Cutting a C₂₂H₁₆ hydrocarbon with four hexagons into fragments: lower bounds in the extended Hubbard model

The molecule is C₂₂H₁₆, with the SMILES C=Cc1cccc2c1cc(C=C)c1ccc3ccccc3c12. Its 22 carbons, numbered in that order, have one π orbital each, and the 25 bonds are 1–2–…–12, 13–14–…–22, 3–8, 7–22, 10–13, 13–22 and 16–21. The Hamiltonian is H = −Σ tᵢⱼhᵢⱼ + U Σ nᵢ↑nᵢ↓ + V Σ (nᵢ − 1)(nⱼ − 1), where hᵢⱼ = Σσ (c†ᵢσ cⱼσ + h.c.) hops along a bond. The hopping tᵢⱼ is 1.1 on 1–2 and 11–12, 0.9 on 2–3 and 10–11, and 1 on the other bonds, with U = 12 and V = 1 on the bonds.

We bound E₀, the lowest energy of this finite lattice model with 22 π electrons, using interacting pieces of at most six atoms.

Bounds are rounded outwards (lower ones down, upper ones up, after a tiny safety margin that can shift even round values). Gaps and percentages come from the printed numbers.

From above, the best determinant found, which breaks spin symmetry with |n↑ − n↓| up to 0.98, gives −4.496 and a matrix-product state of bond dimension 300 gives E₀ ≤ −5.967, with a hopping energy of −11.6. For a lower bound, put xᵢ = nᵢ − 1 and qᵢ = xᵢ²/2. Since Σxᵢ = 0, the on-site terms equal 12Σqᵢ. If H is cut into pieces, E₀ is at least the sum of their lowest eigenvalues, each taken over all electron numbers N and spins S (Anderson's bound).

Start with the bonds. Each term is shared equally among those of the 25 pieces that contain it. Like pieces share a row.

piece | how many | N, S | energy ≥
−1.1h₁₂ + 12q₁ + 6q₂ + x₁x₂ | 2 | 2, 0 | −0.56509
−0.9h₂₃ + 6q₂ + 4q₃ + x₂x₃ | 2 | 2, 0 | −0.69073
−h₃₄ + 4q₃ + 6q₄ + x₃x₄ | 8 | 2, 0 | −0.82843
−h₃₈ + 4(q₃ + q₈) + x₃x₈ | 7 | 2, 0 | −1.00001
−h₄₅ + 6(q₄ + q₅) + x₄x₅ | 6 | 2, 0 | −0.70157

So E₀ ≥ −2×0.56509 − 2×0.69073 − 8×0.82843 − 7×1.00001 − 6×0.70157 = −20.34857. The pieces' ground states disagree: ⟨q₃⟩ is 0.064 in {2, 3} but 0.100 in {3, 8} (the trial state has 0.025). Moving a little of a term to the piece where it contributes the higher energy raises the sum.

The next table tunes the shares, then adds a free-electron piece that spans the whole graph (its minimum is −Σ|one-electron levels|), and then lets overlapping pieces trade terms Sᵢ·Sⱼ, xᵢxⱼ and longer hops that cancel in the sum. A piece that lies inside a larger one is dropped. A linking piece is a bond that those rings miss, with its neighbours if that makes at most six.

pieces | how many | atoms in each | equal | tuned | free piece | trades | gap/hopping energy | seconds
bonds | 25 | 2 | −20.35 | −19.75 | −18.64 | −18.64 | 109% | 6.1
stars (an atom and its neighbours) | 20 | 3–4 | −10.51 | −7.39 | −7.39 | −7.35 | 12% | 17
connected triples | 36 | 3 | −11.97 | −9.04 | −9.04 | −9.00 | 26% | 28
hexagons with linking pieces | 6 | 5–6 | −8.62 | −8.00 | −8.00 | −7.97 | 17% | 32
connected sets of four | 62 | 4 | −11.37 | −7.13 | −7.13 | −6.92 | 8.2% | 320
bonds with all their neighbours | 23 | 4–6 | −9.87 | −6.75 | −6.75 | −6.57 | 5.2% | 120

For the bonds with all their neighbours, the three steps remove 80%, 0% and 5% of the equal shares' gap. The stars end above the hexagons with linking pieces, although the latter have up to six atoms.

Here is a whole certificate on the hexagons with linking pieces, with the shares from the column “tuned” rounded. A piece's slack is its mean in the trial state less its bound.

piece | copies | N, S | energy ≥ | slack
−1.1h₁₂ − 0.9h₂₃ − 0.4h₃₄ − 0.6h₃₈ + 12(q₁ + q₂) + 12.3q₃ + 0.1q₄ + 1.9q₈ + x₁x₂ + x₂x₃ + 1.9x₃x₄ + 2.5x₃x₈ | 1 | 5, 1/2 | −0.884 | 0.118
−0.6h₃₄ − 0.4h₃₈ − (h₄₅ + h₅₆ + h₆₇) − 0.3h₇₈ − 0.3q₃ + 11.9q₄ + 12(q₅ + q₆) + 3.2q₇ + 3.6q₈ − 0.9x₃x₄ − 1.5x₃x₈ + x₄x₅ + x₅x₆ + x₆x₇ + 0.7x₇x₈ | 1 | 5, 1/2 or 7, 1/2 | −1.373 | 0.272
−0.7h₇₈ − (h₇,₂₂ + h₈₉) − 0.6h₉,₁₀ − 0.3h₁₀,₁₃ − 0.4h₁₃,₂₂ + 8.8q₇ + 6.5q₈ + 12q₉ + 0.1q₁₀ + 3.8q₁₃ + 6.1q₂₂ + 0.3x₇x₈ + x₇x₂₂ + x₈x₉ − 0.3x₉x₁₀ − 0.7x₁₀x₁₃ + 0.9x₁₃x₂₂ | 1 | 6, 0 | −1.376 | 0.560
−0.4h₉,₁₀ − 0.9h₁₀,₁₁ − 0.7h₁₀,₁₃ − 1.1h₁₁,₁₂ + 11.9q₁₀ + 12(q₁₁ + q₁₂) + 2.1q₁₃ + 1.3x₉x₁₀ + x₁₀x₁₁ + x₁₁x₁₂ + 1.7x₁₀x₁₃ | 1 | 4, 0 or 6, 0 | −0.934 | 0.154
−(h₁₃,₁₄ + h₁₄,₁₅ + h₁₅,₁₆ + h₂₁,₂₂) − 0.6(h₁₃,₂₂ + h₁₆,₂₁) + 6.1q₁₃ + 12(q₁₄ + q₁₅) + 6.2q₁₆ + 9q₂₁ + 5.9q₂₂ + x₁₃x₁₄ + x₁₄x₁₅ + x₁₅x₁₆ + x₂₁x₂₂ + 0.1x₁₃x₂₂ + 0.9x₁₆x₂₁ | 1 | 6, 0 | −1.769 | 0.645
−(h₁₆,₁₇ + h₁₇,₁₈ + h₁₈,₁₉ + h₁₉,₂₀ + h₂₀,₂₁) − 0.4h₁₆,₂₁ + 5.8q₁₆ + 12(q₁₇ + q₁₈ + q₁₉ + q₂₀) + 3q₂₁ + x₁₆x₁₇ + x₁₇x₁₈ + x₁₈x₁₉ + x₁₉x₂₀ + x₂₀x₂₁ + 0.1x₁₆x₂₁ | 1 | 6, 0 | −1.695 | 0.314

So E₀ ≥ −0.884 − 1.373 − 1.376 − 0.934 − 1.769 − 1.695 = −8.031. The slacks add up to 2.063, which is this certificate's gap up to rounding, and 31% of that lies in the piece on {13, 14, 15, 16, 21, 22}. The best entry in the table of all the cuts gives −6.57 ≤ E₀ ≤ −5.967.